Weighted clusters for the spin-1 bilinear-biquadratic model on a six-coordinated trigonal net, J = (1, 1), b = 0.5

Spins 1 sit on an infinite six-coordinated trigonal net. Its 3D cell has six sites (A1 to A6), and A5(0,0,2) is A5 shifted by (0,0,2) cells. Each cell's 18 bonds form two symmetry classes:
class 1, J₁ = 1: A1–A2, A1–A5, A2–A5(0,0,2), A3–A4(0,0,1), A3–A6(0,0,−1), A4–A6 (making chains)
class 2, J₂ = 1: A1–A3, A1–A3(1,0,0), A1–A4, A1–A4(0,−1,0), A2–A3(0,−1,0), A2–A3(1,0,1), A2–A6, A2–A6(0,−1,0), A4–A5(−1,0,0), A4–A5(0,1,1), A5–A6(0,0,−1), A5–A6(1,0,−1) (making a connected net)
H = Σ J [Sᵢ·Sⱼ + b (Sᵢ·Sⱼ)²] counts each bond once, with b = 0.5 and ħ = 1. Bound the ground-state energy per site, e.

Bounds are rounded outwards (lower ones down, upper ones up), and a tiny safety margin can shift even round values. Unless stated otherwise, gaps and percentages come from the printed numbers.

Let c₁, c₂ be the means of ⟨S·S⟩ over each class and q₁, q₂ those of ⟨(S·S)²⟩ over each class. Then e = c₁ + 2c₂ + 0.5 q₁ + q₂. One bond has S·S = −2, −1, 1 at total spin 0, 1, 2, with levels 0, −0.5, 1.5. Term by term, e ≥ −3 × 0.5 = −1.5000.

Any state bounds e from above. These repeat a unit along the given cell vectors, perhaps with commuting or disjoint gates on top, so that interval arithmetic can evaluate them on the infinite lattice.
optimized unit | repeated by | e ≤
24 unentangled spins | (1,1,2) (1,0,−1) (0,1,−1) | 0.3080
two 10-site, one 2-site and two 1-site clusters | (1,1,2) (1,0,−1) (0,1,−1) | 0.2110
two 10-site, one 2-site and two 1-site clusters joined by eight 3-site gates | (1,1,2) (1,0,−1) (0,1,−1) | 0.1557

For Anderson's cluster bound, spread one cell's total couplings, 6 for c₁, 12 for c₂, 3 for q₁ and 6 for q₂, over the matching terms in a cluster, to make an operator W. Averaged over its symmetry copies, ⟨W⟩ = 6e in the ground state, so e ≥ λ/6 for its lowest eigenvalue λ. The weights can be tuned, and other terms added with weights that cancel over equivalent places, since neither changes that average. These are six of 50 clusters tried with tuned weights, each the best trade-off of bound and simplicity in its size range, except V, picked as a weaker contrast:
I, a class-2 bond with two of its ten neighbours: A1, A3, A4, A2
II, A1 with four of its six neighbours: A1, A3, A4, A2, A5
III, A1 with its six neighbours: A1, A3, A4, A3(1,0,0), A4(0,−1,0), A2, A5
IV, a square with four of its 16 neighbours: A1, A2, A6, A4, A3, A5(0,0,1), A2(0,1,0), A4(0,−1,0)
V, a hexagon with two of its 24 neighbours: A1, A2, A3(1,0,1), A6(1,0,0), A4(1,0,0), A5, A3(1,0,0), A5(0,0,1)
VI, A1 with its six neighbours and two further sites: A1, A3, A4, A3(1,0,0), A4(0,−1,0), A2, A5, A6(0,−1,0), A6(1,0,−1)

The table has certified lower bounds on e, with the number of free weights in brackets. The gap is from a row's best bound to the best trial state's energy, relative to 1.8443, that state's depth below the infinite-temperature energy 2.
cluster | sites | bonds by class | equal weights | tuned weights | added pair terms | added four-site terms | gap | seconds
I | 4 | 1+2 | −0.7248 | −0.7248 (2) | none free | none free | 48% | <0.1
II | 5 | 2+2 | −0.6078 | none free | none free | none free | 41% | <0.1
III | 7 | 2+4 | −0.3267 | −0.3267 (2) | none free | none free | 26% | 0.1
IV | 8 | 2+8 | −0.5762 | −0.4176 (6) | −0.3957 (10) | −0.3946 (16) | 30% | 1
V | 8 | 4+4 | −0.8869 | −0.8767 (4) | −0.8526 (10) | −0.8511 (16) | 55% | 1
VI | 9 | 4+6 | −0.4799 | −0.3200 (6) | −0.3109 (8) | not run | 25% | 4
On VI, tuned weights close 25% of the gap from −0.4799 and added pair terms 1.4%. The 7 sites of III beat the 8 of V by 0.5244.

Number the sites of VI from 1 to 9. Each row's terms share its weight evenly.
for | terms | equal weight | mean in a ground state of that W | tuned weight
c₁ | 1–6, 1–7 | 3 | −0.917 | 5.502
c₁ | 4–9, 5–8 | 3 | −1.386 | 0.498
c₂ | 1–2, 1–3 | 4 | −1.090 | 5.681
c₂ | 1–4, 1–5 | 4 | −1.028 | 5.79
c₂ | 6–8, 7–9 | 4 | −1.351 | 0.529
q₁ | 1–6, 1–7 | 1.5 | 1.837 | 2.621
q₁ | 4–9, 5–8 | 1.5 | 2.236 | 0.379
q₂ | 1–2, 1–3 | 2 | 1.946 | 2.777
q₂ | 1–4, 1–5 | 2 | 1.861 | 2.825
q₂ | 6–8, 7–9 | 2 | 2.091 | 0.398
Equal weights let c₂ be −1.351 on 6–8 but −1.028 on the equivalent 1–4. Tuning gives these two terms the weights 0.26 and 2.9, and both means become −1.124 in a mixture of the tuned W's lowest states. For total Sᶻ = 3, 4, 5, 6, 7, W's lowest levels are −1.9201, −1.9201, −1.9201, −1.3324, −0.6173, and no other sector goes below the least of them. With these rounded weights, interval Cholesky factorization proves W ≥ −1.9201, so e ≥ −0.3201. The table's −0.3200 comes from a separate certificate, with the weights tuned to seven decimals.

That optimum still tells apart operators that the lattice makes equivalent. Added terms equalize the sets (a) and (b) in turn.
set | added terms | mean just before its turn | weight
(a) | S·S on 1–8, 1–9 | 0.864 | −0.929
(a) | S·S on 2–7, 3–6 | 0.976 | 0.929
(b) | (S·S)² on 1–8, 1–9 | 1.038 | 1.16
(b) | (S·S)² on 2–7, 3–6 | 1.018 | −1.16
The ten earlier weights are now 5.344, 0.656, 5.532, 5.998, 0.47, 2.398, 0.602, 2.599, 2.996, 0.405. With this rounding, W ≥ −1.8649, so e ≥ −0.3109, a gain of 0.0092. With unrounded weights, the two steps bring 69% and 31% of the gain.

So −0.3109 ≤ e ≤ 0.1557, which is 0.1523 to 0.6189 below the unentangled state's 0.3080. Diagonalizing 12 sites with periods (1,1,0) (1,0,1) (0,1,1) gives an uncertified 0.2174, which the upper bound rules out for the infinite lattice.
uncertified mean | optimum of cluster VI | best trial state | difference × coefficient in e
c₁ | −1.1222 | −0.9798 | 0.1424
c₂ | −1.1265 | −0.7665 | 0.7200
q₁ | 2.0494 | 1.9550 | −0.0472
q₂ | 2.0397 | 1.6909 | −0.3488
The last column adds up to 0.4664, which differs from cluster VI's gap of 0.4666 owing to rounding.

Retuning cluster III, without added terms, at other values of b gives these bounds, beside its uncertified means:
b | e ≥ | c₁ | c₂ | q₁ | q₂
−0.1 | −4.1574 | −1.17 | −1.17 | 2.20 | 2.20
0.1 | −2.8486 | −1.17 | −1.17 | 2.16 | 2.16
0.3 | −1.5679 | −1.15 | −1.15 | 2.11 | 2.11
0.7 | 0.7699 | −0.80 | −0.80 | 1.51 | 1.51
0.9 | 1.6167 | −0.63 | −0.63 | 1.30 | 1.30
1.3 | 2.8999 | −0.33 | −0.33 | 1.00 | 1.00
Used as a trial state at another b, the original ground state has energy e + (q₁ + 2q₂)(b − 0.5), which can't be below that row's bound. Since e ≤ 0.1557, b = 0.9 gives q₁ + 2q₂ ≥ (1.6167 − 0.1557)/0.4 ≥ 3.652 and b = −0.1 gives q₁ + 2q₂ ≤ (−4.1574 − 0.1557)/(−0.6) ≤ 7.189.